13 repelling beads joined by 18 springs

Classical beads a to m move in three dimensions. Each of the springs ab, bc, bj, cd, cg, ck, de, di, ef, em, fg, fj, fk, gh, hi, hl, ij, ik has the energy r²/2, and each of the 78 pairs of beads adds 1/r², r being their distance. Springs can cross. Enclose the lowest energy E₀.

Bounds are rounded outwards (lower ones down, upper ones up), the best c down, and energies in other dimensions up. Unless stated otherwise, gaps come from the printed bounds.

For any w > 0, 1/r² ≥ m(w) − wr²/2 with m = √(2w), and equality at w = 2/r⁴. Giving each pair a weight w leaves Σ m(w) plus a quadratic form in the positions, with the matrix Ω = L − L(w), where L is the springs' graph Laplacian and L(w) that of the weights. So Ω ⪰ 0 proves E₀ ≥ Σ m(w).

Equal weights. The degrees are 1, 3, 4, 3, 3, 4, 3, 3, 4, 3, 3, 1, 1, and det(λ − L) = λ(λ⁴ − 11λ³ + 39λ² − 51λ + 17)²(λ⁴ − 14λ³ + 66λ² − 120λ + 65). Its lowest nonzero root, 0.4968, must cover the eigenvalue 13w of L(w), so w = 0.03821 (rounded down) and E₀ ≥ 21.56.

Paths. There are 18, 33, 18, 6, 3 pairs at graph distances D = 1, 2, 3, 4, 5. Try w = c/D⁴. By Cauchy–Schwarz a pair's r² is at most D times the sum of r² along a shortest path, so it loads each spring there by c/D³, shared equally among such paths. The loads, divided by c, are
bc ef hi: 1 + 5/8 + 4/27 + 2/64 + 1/125 = 1.8124
bj de gh: 1 + 4/8 + 3/27 + 2/64 + 1/125 = 1.6504
cd cg di fg fj ij: 1 + 4/8 + (5/2)/27 + 1/64 + (1/2)/125 = 1.6122
ab em hl: 1 + 2/8 + 5/27 + 2/64 + 2/125 = 1.4824
ck fk ik: 1 + 3/8 + 1/27 = 1.412
Loads up to 1 keep Ω ⪰ 0, so c ≈ 0.5518. The unrounded c gives m ≈ 1.0505, 0.2626, 0.1167, 0.0657, 0.0420 and E₀ ≥ 30.19. Testing Ω directly allows c = 0.6728, for 33.34.

Free weights. E is convex in the Gram matrix of the beads, so its minimum in 12 dimensions is easy to find, and its unrounded distances give the best w, here rounded down.
pairs | D | r | w | m | r in 3D
ab em hl | 1 | 1.329 | 0.641 | 1.1323 | 1.32–1.33
bc ef hi | 1 | 1.491 | 0.405 | 0.9000 | 1.45–1.58
bj de gh | 1 | 1.426 | 0.483 | 0.9829 | 1.30–1.52
cd cg di fg fj ij | 1 | 1.459 | 0.441 | 0.9391 | 1.20–1.82
ck fk ik | 1 | 1.364 | 0.577 | 1.0742 | 1.25–1.42
ac fm il | 2 | 2.698 | 0.0377 | 0.2746 | 2.66–2.77
aj dm gl | 2 | 2.602 | 0.0436 | 0.2953 | 2.51–2.65
bd bg dh eg ej hj | 2 | 2.448 | 0.0556 | 0.3335 | 2.19–3.02
bf bi ce ch ei fh | 2 | 2.328 | 0.0681 | 0.3691 | 1.81–2.67
bk ek hk | 2 | 2.241 | 0.0792 | 0.3980 | 1.74–2.86
cf ci fi | 2 | 1.672 | 0.255 | 0.7141 | 1.35–2.02
cj df gi | 2 | 1.722 | 0.227 | 0.6738 | 1.23–2.04
dg dj gj | 2 | 2.031 | 0.117 | 0.4837 | 1.42–2.58
dk gk jk | 2 | 1.735 | 0.22 | 0.6633 | 1.42–2.07
ad ag dl gm jl jm | 3 | 3.667 | 0.011 | 0.1483 | 3.39–4.25
af ai cl cm fl im | 3 | 3.592 | 0.012 | 0.1549 | 3.10–3.98
ak kl km | 3 | 3.477 | 0.0136 | 0.1649 | 2.97–4.17
be bh eh | 3 | 3.145 | 0.0204 | 0.2020 | 3.00–3.68
ae ah bl bm el hm | 4 | 4.337 | 0.00565 | 0.1063 | 4.10–4.95
al am lm | 5 | 5.419 | 0.00231 | 0.0680 | 5.05–6.18
Ω has the diagonal 0.202, 1.092, 1.201, 0.777, 1.092, 1.201, 0.777, 1.092, 1.201, 0.777, 0.331, 0.202, 0.202, and exact elimination finds only the positive pivots 0.202, 0.455, 0.581, 0.378, 0.562, 0.284, 0.09, 0.162, 0.02, 0.004, 0.002, 0.0005. So E₀ ≥ 36.38. Weights of 14 digits (0.03 s) give 36.41, and with the best of 150 descents in 3D,
36.41 ≤ E₀ ≤ 37.93.

Relative to the upper bound, the gap is 43% with equal weights, 20% with paths, 12% with the best c and 4.0% with free weights. The relaxed optimum spans 5 dimensions (numerically), with Σx² = 20.9, 20.9, 2.16, 2.16, 1.96 along its principal axes. The trial has Σx² = 28.9, 19.2, 3.62. Of the gap, from unrounded values, 7.2% is the quadratic form Ω, and the tangents lose 92.8%, led by the rows of cd (19.4%), dg (14.1%) and cj (13.7%). The best energies found in 1D (83.32) and in 2D (40.32) obey the same bound.